A particle in a wavy disc with the harmonics 2, 5 and 6

A hard wall follows (ρ cos t, ρ sin t), with ρ = 1 − 0.15 cos 2t + 0.05 cos 5t + 0.02 cos 6t. Bound the lowest eigenvalue λ of the continuum −∇² inside.

Bounds, including those on the sums u and v, are rounded outwards (lower ones down, upper ones up). Percentages come from the printed bounds.

The area is 1.0127π, so Faber–Krahn gives λ ≥ 5.710. In polar coordinates, these two sums solve −∇²ψ = k²ψ exactly, for k = 2.39 and 2.52:

u = J₀(2.39r) + 0.03 J₁(2.39r) cos θ − 0.42 J₂(2.39r) cos 2θ + 0.09 J₃(2.39r) cos 3θ − 0.23 J₄(2.39r) cos 4θ + 3.3 J₅(2.39r) cos 5θ + 2.9 J₆(2.39r) cos 6θ
v = J₀(2.52r) − 0.05 J₁(2.52r) cos θ − 0.48 J₂(2.52r) cos 2θ + 0.1 J₃(2.52r) cos 3θ − 0.26 J₄(2.52r) cos 4θ + 2.1 J₅(2.52r) cos 5θ + 0.5 J₆(2.52r) cos 6θ

Along the part of the wall that symmetry doesn't repeat, with each term rounded to four decimals and left out if that gives zero:

t | r | u on the wall | v on the wall
0° | 0.920 | 0.1110 + 0.0167 − 0.1658 + 0.0146 − 0.0109 + 0.0360 + 0.0060 = 0.0076 | 0.0456 − 0.0268 − 0.2003 + 0.0183 − 0.0149 + 0.0292 + 0.0014 = −0.1475
15° | 0.883 | 0.1607 + 0.0164 − 0.1371 + 0.0094 − 0.0047 + 0.0077 = 0.0524 | 0.0964 − 0.0267 − 0.1663 + 0.0118 − 0.0064 + 0.0063 = −0.0849
30° | 0.862 | 0.1897 + 0.0149 − 0.0768 + 0.0043 − 0.0231 − 0.0041 = 0.1049 | 0.1263 − 0.0242 − 0.0935 + 0.0059 − 0.0187 − 0.0010 = −0.0052
45° | 0.965 | 0.0526 + 0.0114 − 0.0115 + 0.0129 − 0.0316 = 0.0338 | −0.0135 − 0.0182 − 0.0144 + 0.0175 − 0.0255 = −0.0541
60° | 1.120 | −0.1321 + 0.0067 + 0.0981 − 0.0225 + 0.0106 + 0.0435 + 0.0178 = 0.0221 | −0.1941 − 0.0101 + 0.1150 − 0.0277 + 0.0142 + 0.0348 + 0.0041 = −0.0638
75° | 1.178 | −0.1915 + 0.0031 + 0.1741 − 0.0175 − 0.0125 + 0.1047 = 0.0604 | −0.2494 − 0.0045 + 0.2018 − 0.0215 − 0.0166 + 0.0836 = −0.0066
90° | 1.130 | −0.1428 + 0.1972 − 0.0219 − 0.0187 = 0.0138 | −0.2042 + 0.2307 − 0.0292 − 0.0043 = −0.0070
105° | 1.082 | −0.0897 − 0.0037 + 0.1663 + 0.0148 − 0.0095 − 0.0721 = 0.0061 | −0.1537 + 0.0056 + 0.1962 + 0.0183 − 0.0127 − 0.0579 = −0.0042
120° | 1.070 | −0.0765 − 0.0072 + 0.0953 + 0.0205 + 0.0091 − 0.0356 + 0.0139 = 0.0195 | −0.1409 + 0.0111 + 0.1126 + 0.0253 + 0.0123 − 0.0286 + 0.0032 = −0.0050
135° | 1.035 | −0.0356 − 0.0107 + 0.0135 + 0.0164 + 0.0435 = 0.0271 | −0.1011 + 0.0166 + 0.0168 + 0.0221 + 0.0350 = −0.0106
150° | 0.948 | 0.0738 − 0.0142 − 0.0856 + 0.0061 + 0.0358 − 0.0071 = 0.0088 | 0.0079 + 0.0226 − 0.1030 + 0.0082 + 0.0290 − 0.0016 = −0.0369
165° | 0.857 | 0.1959 − 0.0166 − 0.1322 − 0.0087 − 0.0043 − 0.0067 = 0.0274 | 0.1327 + 0.0271 − 0.1609 − 0.0110 − 0.0058 − 0.0055 = −0.0234
180° | 0.820 | 0.2471 − 0.0174 − 0.1444 − 0.0110 − 0.0073 − 0.0211 + 0.0031 = 0.0490 | 0.1858 + 0.0286 − 0.1764 − 0.0140 − 0.0099 − 0.0172 + 0.0007 = −0.0024

A fine grid with a bound on the second derivative proves u ≥ 0.0050 and v ≤ −0.0023 on the whole wall. As v(0) = 1, a nodal domain of v lies inside, so λ ≤ 2.52² = 6.3504. If u were negative somewhere inside, that nodal domain would have the level 2.39², and so by Faber–Krahn an area of at least 1.012π. For r ≤ 0.05, |Jₘ(x)| ≤ (x/2)ᵐ/m! gives u ≥ J₀(0.1195) − 0.003 > 0. The remaining area 1.0102π is too small. So u is positive, and by Barta λ ≥ 2.39² = 5.7121. Linear programs for the coefficients, which must leave a margin for the gaps in the grid, give:

highest order | lower | upper | gap/upper | time
0 | 4.16 | 8.61 | 52% | 0.2 s
1 | 4.40 | 8.21 | 46% | 0.4 s
2 | 5.33 | 6.70 | 20% | 0.3 s
4 | 5.38 | 6.60 | 18% | 0.4 s
7 | 5.88 | 6.23 | 5.6% | 0.6 s
11 | 6.003 | 6.103 | 1.6% | 0.7 s
17 | 6.034 | 6.073 | 0.64% | 0.9 s

The best lower bound, 6.034, beats Faber–Krahn by 5.7%.